Moment hierarchy for the spin-3/2 Heisenberg model on a planar tiling (3.4³; 4³.6), J = (1, −0.6, 0.5)

Spins 3/2 sit on an infinite planar tiling with the polygons (3.4³; 4³.6) around its vertices. Its 2D cell has twelve sites (A1 to A6, B1 to B6), and B2(0,−1) is B2 shifted by (0,−1) cells. Each cell's 24 bonds form three symmetry classes:
class 1, J₁ = 1: A1–B2(0,−1), A1–B6, A2–B1, A2–B4, A3–B3, A3–B5(−1,1), A4–B1, A4–B4, A5–B2, A5–B6(0,1), A6–B3(1,−1), A6–B5 (making squares)
class 2, J₂ = −0.6: B1–B2, B1–B3, B2–B3, B4–B5, B4–B6, B5–B6 (making triangles)
class 3, J₃ = 0.5: A1–A2, A1–A6(−1,0), A2–A3, A3–A5(−1,0), A4–A5, A4–A6 (making hexagons)
H = Σ J Sᵢ·Sⱼ counts each bond once, with ħ = 1. Bound the ground-state energy per site, e.

Bounds and proved ranges are rounded outwards (lower ends down, upper ends up). Gaps and percentages come from the printed numbers.

Let c₁, c₂, c₃ be the means of ⟨S·S⟩ over each class. Then e = c₁ − 0.3 c₂ + 0.25 c₃. Adding angular momenta shows −c₂ ≥ −9/4 on a bond, 2c₁ ≥ −6 on a two-arm star (A1, B6, B2(0,−1)) and 2c₁ + c₃ ≥ −33/4 on a three-arm star (A1, A2, B6, B2(0,−1)). Multiplying by 0.3, 0.25 and 0.25 and summing gives e ≥ −4.2375.

Any state bounds e from above. These repeat a unit along the given cell vectors, perhaps with commuting or disjoint gates on top, so that interval arithmetic can evaluate them on the infinite lattice.
optimized unit | repeated by | e ≤
24 unentangled spins | (1,0) (1,−2) | −2.5613
24 spins with 48 commuting gates exp(−iθSᶻSᶻ), one a bond, in local axes | (1,0) (1,−2) | −2.8976
three 8-site clusters | (1,0) (1,−2) | −3.0248
three 8-site clusters joined by ten 2-site gates | (1,0) (1,−2) | −3.0391

The matrix ⟨P†Q⟩ over any list of operators is positive semidefinite in every state. A ground state averaged over symmetries keeps its energy, so entries can be equated under translations and 12 point operations, and many vanish or coincide by spin symmetries and time reversal. Optimizing over the remaining entries, or moments, is a semidefinite program, whose dual certificate is verified in interval arithmetic. Lists are centred on A1 and B1, with 1 included, and reach is the sum of an operator's sites' distances from the centre, in bonds. For example, with A1, B6, A2 as sites 0 to 2, the matrix's real part, summed over components, includes
P \ Q | S₀ | S₁ | S₂ | iS₀×S₁ | iS₀×S₂
S₀ | 15/4 | c₁ | c₃ | −c₁ | −c₃
S₁ | c₁ | 15/4 | ⟨S₁·S₂⟩ | c₁ | 0
S₂ | c₃ | ⟨S₁·S₂⟩ | 15/4 | 0 | c₃
iS₀×S₁ | −c₁ | c₁ | 0 | 225/16 − c₁ − ⟨(S₀·S₁)²⟩ | (15/4)⟨S₁·S₂⟩ − Re⟨(S₀·S₁)(S₀·S₂)⟩
iS₀×S₂ | −c₃ | 0 | c₃ | (15/4)⟨S₁·S₂⟩ − Re⟨(S₀·S₁)(S₀·S₂)⟩ | 225/16 − c₃ − ⟨(S₀·S₂)²⟩

rung | operators added (how many at each centre) | moments | e ≥ | relative gap to −3.0391 | uncertified c₁, c₂, c₃ | seconds
1 | Sᵢ to reach 1 (5+5) | 9 | −4.2935 | 41% | −3.30, 2.30, −1.20 | <0.1
2 | Sᵢ to reach 3 (27+24) | 58 | −4.2935 | 41% | −3.30, 2.30, −1.20 | <0.1
3 | Sᵢ·Sⱼ on bonds to reach 4 (18+16) | 121 | −4.2935 | 41% | −3.30, 2.30, −1.20 | <0.1
4 | Sᵢ×Sⱼ on bonds to reach 6 (42+33) | 411 | −3.2667 | 7.5% | −2.72, 1.06, −0.90 | 0.2
5 | rank-2 SᵢSⱼ on bonds to reach 4 (18+16) | 411 | −3.2667 | 7.5% | −2.72, 1.06, −0.91 | 0.2
6 | products of spins two steps apart to reach 3 (51+48) | 1080 | −3.2443 | 6.8% | −2.73, 1.02, −0.85 | 1
7 | three-spin products to reach 2 (24+24) | 1212 | −3.2173 | 5.9% | −2.73, 0.97, −0.78 | 1
8 | Sᵢ·Sⱼ on bonds to reach 6 (42+33); Sᵢ×Sⱼ on bonds to reach 8 (70+69); rank-2 SᵢSⱼ on bonds to reach 6 (42+33); products of spins two steps apart to reach 4 (138+126); three-spin products to reach 4 (84+92) | 4272 | −3.1866 | 4.9% | −2.74, 0.93, −0.68 | 31
Rank 2 is the symmetric traceless part of the tensor product, and pairs two steps apart get all three products. Three-spin products live on connected triples, as Sᵢ(Sⱼ·Sₖ) and Sᵢ·(Sⱼ×Sₖ). The levels of a bond require −c₂ ≥ −2.25, but rungs 1, 2 and 3 have −2.30, −2.30 and −2.30. Rung 4 has −1.06.

Starting from rung 7's −3.2173, each group of operators is either dropped or extended by one shell, and the extensions' gains were used to choose rung 8:
operators | e ≥ if dropped | next reach (how many) | moments | e ≥ if extended
Sᵢ | −3.2829 | 4 (43+44) | 1558 | −3.2155
Sᵢ·Sⱼ on bonds | −3.2408 | 5 (38+32) | 1400 | −3.2157
Sᵢ×Sⱼ on bonds | −3.3424 | 7 (66+63) | 1706 | −3.2096
rank-2 SᵢSⱼ on bonds | −3.2173 | 5 (38+32) | 1400 | −3.2173
products of spins two steps apart | −3.2340 | 4 (138+126) | 2217 | −3.2080
three-spin products | −3.2443 | 3 (72+64) | 1897 | −3.1977
Dropping Sᵢ×Sⱼ on bonds costs most, 0.1251 or 70% of that rung's gap. Of the extensions that were run, that of three-spin products gains most, 0.0196 or 11% of that rung's gap.

Rung 8 raises the −4.2375 worked out above to −3.1866, with a separate certificate that isn't printed. So −3.1866 ≤ e ≤ −3.0391, which is 0.4778 to 0.6253 below the unentangled state's −2.5613. Minimizing and maximizing a mean under rung 7 and e ≤ −3.0391 bounds it too.
symmetry-averaged mean | rung 8, uncertified | best trial state | proved range
c₁ | −2.738 | −2.786 | −2.997 to −2.141
c₂ | 0.932 | 0.593 | −0.582 to 1.986
c₃ | −0.677 | −0.300 | −2.130 to 1.241
S·S on A1–A5(0,−1) (2 steps) | 2.050 | not run | ≥ 0.896
S·S on A1–B4 (2 steps) | −0.212 | not run | −1.674 to 1.198
S·S on A1–A4 (3 steps) | −0.050 | not run | −1.148 to 1.545
S·S on A1–A6 (3 steps) | 0.623 | not run | not run
S·S on A1–B4(0,−1) (4 steps) | −0.136 | not run | not run

At other values of J₂, rung 7 and a state with commuting gates, its repeating unit and angles chosen afresh for each row, give these bounds, beside the rung's uncertified means:
J₂ | e ≥ | e ≤ | relative gap | c₁ | c₂ | c₃ | S·S on A1–A5(0,−1)
−1.2 | −3.6571 | −3.3820 | 8.1% | −2.54 | 1.77 | −0.20 | 1.98
−1 | −3.4868 | −3.1996 | 9.0% | −2.59 | 1.62 | −0.35 | 1.99
−0.8 | −3.3362 | −3.0334 | 10% | −2.65 | 1.37 | −0.53 | 2.02
−0.4 | −3.1480 | −2.8330 | 11% | −2.81 | 0.38 | −1.05 | 2.08
−0.2 | −3.1556 | −2.8656 | 10% | −2.85 | −0.54 | −1.44 | 2.08
0.2 | −3.3368 | −3.0594 | 9.1% | −2.80 | −1.10 | −1.71 | 2.05